An exciton in a spherical nanocrystal with an ionized donor

An electron (1) and a hole (2) have the mass ratio m₂/m₁ = 4. In excitonic units, without image forces, H = −0.4∇₁² − 0.1∇₂² − 1/r₁ + 1/r₂ − 1/r₁₂, in the continuum ball r < 0.25, with ψ = 0 at its wall. Enclose E, the lowest L = 0 level.

Bounds are rounded outwards (lower ones, floors and orbital energies down, and upper ones and Ritz values up). Gaps and differences come from the printed numbers.

With T₁ and T₂ the kinetic terms, 0.1T₁ + 0.005T₂ − 1/r₁₂ is hydrogen-like with 1/μ = 0.081, so it's at least −μ/2 ≥ −6.2. The rest, with 0.9T₁ and 0.995T₂, has independent particles. Their orbitals, bounded by local energies and named as in hydrogen, put floors under the first levels. The last column is an estimate from above, from the largest basis below.
level | orbitals | their energies | floor | Ritz value
1 | 1s 1s | 46.9, 24.9 | 65.6 | 71.3
2 | 1s 2s | 46.9, 75.0 | 115.7 | 121.3
3 | 2p 2p | 108.8, 39.4 | 142.0 | 153.8
4 | 1s 3s | 46.9, 155.2 | 195.9 | 202.0
5 | 2p 3p | 108.8, 104.3 | 206.9 | 219.2
Given a floor ρ under level 2, Temple's inequality is E ≥ ⟨H⟩ − variance/(ρ − ⟨H⟩) for ⟨H⟩ < ρ. Lehmann's method optimizes it, and can use any later floor that exceeds the previous level's Ritz value, as at levels 2, 3, 4 and 5.

Let x₁, x₂ and x₁₂ be the distances in units of the radius. Trial functions are (1 − x₁)(1 − x₂) times a polynomial Q in them.
Q = 1 has, in the unit ball, ⟨−½∇₁²⟩ = 5, ⟨−½∇₂²⟩ = 5, ⟨1/x₁⟩ = 5/2, ⟨1/x₂⟩ = 5/2 and ⟨1/x₁₂⟩ = 25/14. In H these count 12.8, 3.2, −4, 4 and −4 times. So ⟨H⟩ ≈ 64.00 + 16.00 − 10.00 + 10.00 − 7.14, and E ≤ 72.9. With variance 826.3, Temple subtracts 826.3/42.84: E ≥ 53.5, which is weaker than level 1's floor.
Q = 3 + 2x₂ − x₁₂ has ⟨−½∇₁²⟩ = 153417/30508, ⟨−½∇₂²⟩ = 155727/30508, ⟨1/x₁⟩ = 19696/7627, ⟨1/x₂⟩ = 17491/7627 and ⟨1/x₁₂⟩ = 28387/15254. So ⟨H⟩ ≈ 64.368 + 16.334 − 10.330 + 9.173 − 7.444, and E ≤ 72.2. With variance 488.6, Temple subtracts 488.6/43.60: E ≥ 60.8, which is weaker than level 1's floor.
Q = 8 + 12x₁ + 29x₂ − 4x₁₂ − 12x₁² − 2x₁x₂ − 21x₂² + x₁₂² has ⟨−½∇₁²⟩ ≈ 4.95785, ⟨−½∇₂²⟩ ≈ 5.01968, ⟨1/x₁⟩ ≈ 2.51963, ⟨1/x₂⟩ ≈ 2.26628 and ⟨1/x₁₂⟩ ≈ 1.82286. So ⟨H⟩ ≈ 63.46 + 16.06 − 10.08 + 9.07 − 7.29, and E ≤ 71.3. With variance 13.06, Temple subtracts 13.06/44.48: E ≥ 70.9.

All Q up to a given degree, with gaps relative to ⟨1/r₁₂⟩ ≈ 7.29:
degree | functions | level whose floor is used | Lehmann lower | Ritz upper | relative gap | seconds, given the integrals
0 | 1 | 2 | 53 | 72.9 | 2.7 | 0.007
1 | 4 | 2 | 62.9 | 72.08 | 1.3 | 0.01
2 | 10 | 4 | 71.145 | 71.218 | 0.010 | 0.02
3 | 20 | 4 | 71.192 | 71.2097 | 0.0024 | 0.02
4 | 35 | 4 | 71.20633 | 71.206649 | 4.4e-5 | 0.02
5 | 56 | 4 | 71.206562 | 71.2066181 | 7.7e-6 | 0.02
7 | 120 | 5 | 71.2066102 | 71.20661327 | 4.2e-7 | 0.04
9 | 220 | 4 | 71.20661263 | 71.20661318 | 7.5e-8 | 0.09
The first of these printed bounds to beat the floor 65.6 is at degree 2.

At degree 5, keeping only some powers of x₁₂, with the best Ritz value standing for E:
powers | functions | Lehmann | Ritz | E − Lehmann | Ritz − E
0 only | 21 | 70.99 | 71.32 | 0.22 | 0.11
0, 2, 4 | 34 | 71.11 | 71.220 | 0.097 | 0.013
0, 1 | 36 | 71.197 | 71.2100 | 0.0096 | 0.0034

The best function's kinetic energies are 63.47 and 16.05, and the central charge contributes −10.10 and 9.071 (uncertified). As the radius varies:
radius | lower | upper
0.15 | 206.795 | 206.796
0.2 | 113.826 | 113.827
0.25 | 71.206 | 71.207
0.3 | 48.278 | 48.279